Temple's bound for BeHe₂H₅¹²⁺ as a piece of the face-centred cubic lattice

Nuclei 1–8, of charges 1, 4, 2, 2, 1, 1, 1, 1, are fixed at (0,1,1), (1,0,1), (2,0,0), (2,0,2), (2,1,1), (2,2,0), (2,2,2) and (3,0,1), in units of 1/√2. An electron in ℝ³, at distances r₁, …, r₈ from them, has H = −½Δ − 1/r₁ − 4/r₂ − 2/r₃ − 2/r₄ − 1/r₅ − 1/r₆ − 1/r₇ − 1/r₈ in atomic units. We enclose its ground energy E from a trial function's mean ⟨H⟩ and variance σ².

Bounds are rounded outwards (lower ones down, upper ones up), and gaps come from the printed numbers. Each basis's ⟨H⟩ and Eckart's numerator are rounded up, and ρ and Eckart's denominator down.

The point group Cs makes the sites within {3,4} and {6,7} equivalent. The distances, which the sums use unrounded, are
site | to 1 | to 2 | to 3 | to 4 | to 5 | to 6 | to 7 | to 8 | others' charge/distance, summed | ⟨H⟩ in its 1s orbital
1 | 0 | 1 | 1.73 | 1.73 | 1.41 | 1.73 | 1.73 | 2.24 | 8.62 | −7.62
2 | 1 | 0 | 1 | 1 | 1 | 1.73 | 1.73 | 1.41 | 7.86 | −15.9
3 | 1.73 | 1 | 0 | 1.41 | 1 | 1.41 | 2 | 1 | 9.20 | −10.8
5 | 1.41 | 1 | 1 | 1 | 0 | 1 | 1 | 1 | 11.7 | −9.13
6 | 1.73 | 1.73 | 1.41 | 2 | 1 | 0 | 1.41 | 1.73 | 7.59 | −7.16
8 | 2.24 | 1.41 | 1 | 1 | 1 | 1.73 | 1.73 | 0 | 9.43 | −8.06

The ground state has no node, so the group leaves it unchanged, and all trial functions below are invariant too. If ρ is at most the next level of that symmetry, then ⟨(H−E)(H−ρ)⟩ ≥ 0, so E ≥ ⟨H⟩ − σ²/(ρ − ⟨H⟩) once ⟨H⟩ < ρ. Birman–Schwinger with N Sturmian shells on each of the 8 sites and a bounded tail certifies these floors under the first three such levels:
N | lowest | second | third | time
2 | −24.6 | −16.3 | −13.6 | 20 ms
4 | −17.9 | −12.2 | −9.95 | 40 ms
6 | −16.6 | −11.7 | −9.72 | 0.1 s
8 | −16.3 | −11.6 | −9.69 | 0.8 s
9 | −16.21 | −11.50 | −9.683 | 2.0 s
So take ρ = −11.5.

As a first trial function u, add up
3e^(−1.5r₂²) + 10e^(−12r₂²).
With T = −½Δ and V = T − H, normalized u has ⟨T⟩ = 6.34, ⟨V⟩ = 21.64, ‖Tu‖² = 133.5, 2⟨Tu,Vu⟩ = 459.0 and ⟨V²⟩ = 634.1. So ⟨H⟩ is in [−15.31, −15.30] and σ² = ‖Hu‖² − ⟨H⟩² ≈ 133.5 − 459.0 + 634.1 − 234.1, from unrounded integrals, is at most 74.5, which gives E ≥ −15.31 − 74.5/3.8 ≥ −35.0.

Now give each site Gaussians with exponents 0.3×2.5ʲ, j = 0–31 for s, 1–10 for p, 1–6 for d and 2–4 for f, and keep their combinations of that symmetry; the interval integrals take 26 s. Temple uses the Ritz vector, and Lehmann's bound is Temple's maximized over the basis, which grows in j or in angular momentum, whichever gives the smaller σ². The split is the percentage of σ² within 0.03 of a site, from 0.03 to 0.3, and beyond 0.3 (uncertified).
basis | size | ⟨H⟩ | σ² ≤ | split | Temple | Lehmann | its gap/(−E)
s, j≤3 | 24 | −15.06 | 58.0 | 34/55/11 | −31.4 | −22.9 | 49%
s, j≤6 | 42 | −15.91 | 49.9 | 83/15/2 | −27.3 | −20.5 | 29%
s, j≤10 | 66 | −15.93 | 11.1 | 90/3/7 | −18.5 | −17.8 | 12%
s, j≤15 | 96 | −15.938 | 2.05 | 52/9/39 | −16.40 | −16.36 | 2.6%
sp, j≤15 | 236 | −16.019 | 1.10 | 94/1/5 | −16.27 | −16.22 | 1.3%
sp, j≤20 | 266 | −16.0194 | 0.175 | 62/6/32 | −16.059 | −16.055 | 0.22%
sp, j≤25 | 296 | −16.0194 | 0.0795 | 17/13/70 | −16.037 | −16.033 | 0.085%
spd, j≤25 | 428 | −16.02193 | 0.0150 | 73/5/22 | −16.0253 | −16.0250 | 0.019%
spd, j≤31 | 464 | −16.021939 | 0.00511 | 21/15/64 | −16.02307 | −16.02284 | 0.0056%
spdf, j≤31 | 554 | −16.022000 | 0.00145 | 50/10/40 | −16.02233 | −16.02230 | 0.0019%
In the last row Temple's bound is 0.00145/4.52 ≈ 0.00032 under ⟨H⟩, and beats the Sturmian floor −16.21.

Raising the top exponent from 279397 to 2.7×10⁷ divides σ² by 6.3 and lifts Temple's bound by 0.21, while the unrounded ⟨H⟩ moves by 1×10⁻⁷. A missing cusp costs variance in proportion to (charge × ψ)² at the site. The best ψ has |ψ| = 0.089 at {1}, |ψ| = 4.4 at {2}, |ψ| = 0.27 at {3,4}, |ψ| = 0.21 at {5}, |ψ| = 0.0097 at {6,7} and |ψ| = 0.050 at {8}, which, counting every site, predicts shares of <1%, 100%, <1%, <1%, <1% and <1%; within 0.03 of the sites, the row sp, j≤15 has <1%, 100%, <1%, <1%, <1% and <1%. In the row s, j≤6, Lehmann's vector cuts Temple's error, measured from −16.022000, 2.5-fold although only 48% of it is the wanted state; 45% is the last row's second Ritz state, at −11.4.

Leaving out some of the 554 functions moves the two unrounded bounds as follows:
left out | ⟨H⟩ rises by | Lehmann falls by
j>10 | 0.00013 | 0.57
exponents up to 0.75 | 2.2×10⁻⁵ | 7.0×10⁻⁵
p | 0.0076 | 0.023
d | 0.00085 | 0.0039
f | 6.1×10⁻⁵ | 0.00054
those on {1} | 0.00014 | 0.0015
those on {2} | 1.1 | 0.88
those on {3,4} | 0.0054 | 0.0077
those on {5} | 0.00040 | 0.0028
those on {6,7} | 3.1×10⁻⁶ | 3.8×10⁻⁵
those on {8} | 2.4×10⁻⁵ | 0.00027

The second level's floor from N = 2, −16.3, is under E itself and can't serve as ρ. With ρ = −12.2 from N = 4, Temple's last gap would be 0.00038 in place of 0.00032. Lehmann's method with two levels under ρ = −9.69 gives E ≥ −16.02222. Its floor for the second level of this symmetry, with the second Ritz value, puts that level in [−11.43198, −11.43165], which is [4.59002, 4.59057] above E. By Eckart's inequality, at most (⟨H⟩ − E)/(ρ − E) ≤ 0.00022/4.52 ≤ 4.9×10⁻⁵ of the last Ritz vector's squared norm lies outside the true state. Altogether −16.02222 ≤ E ≤ −16.022.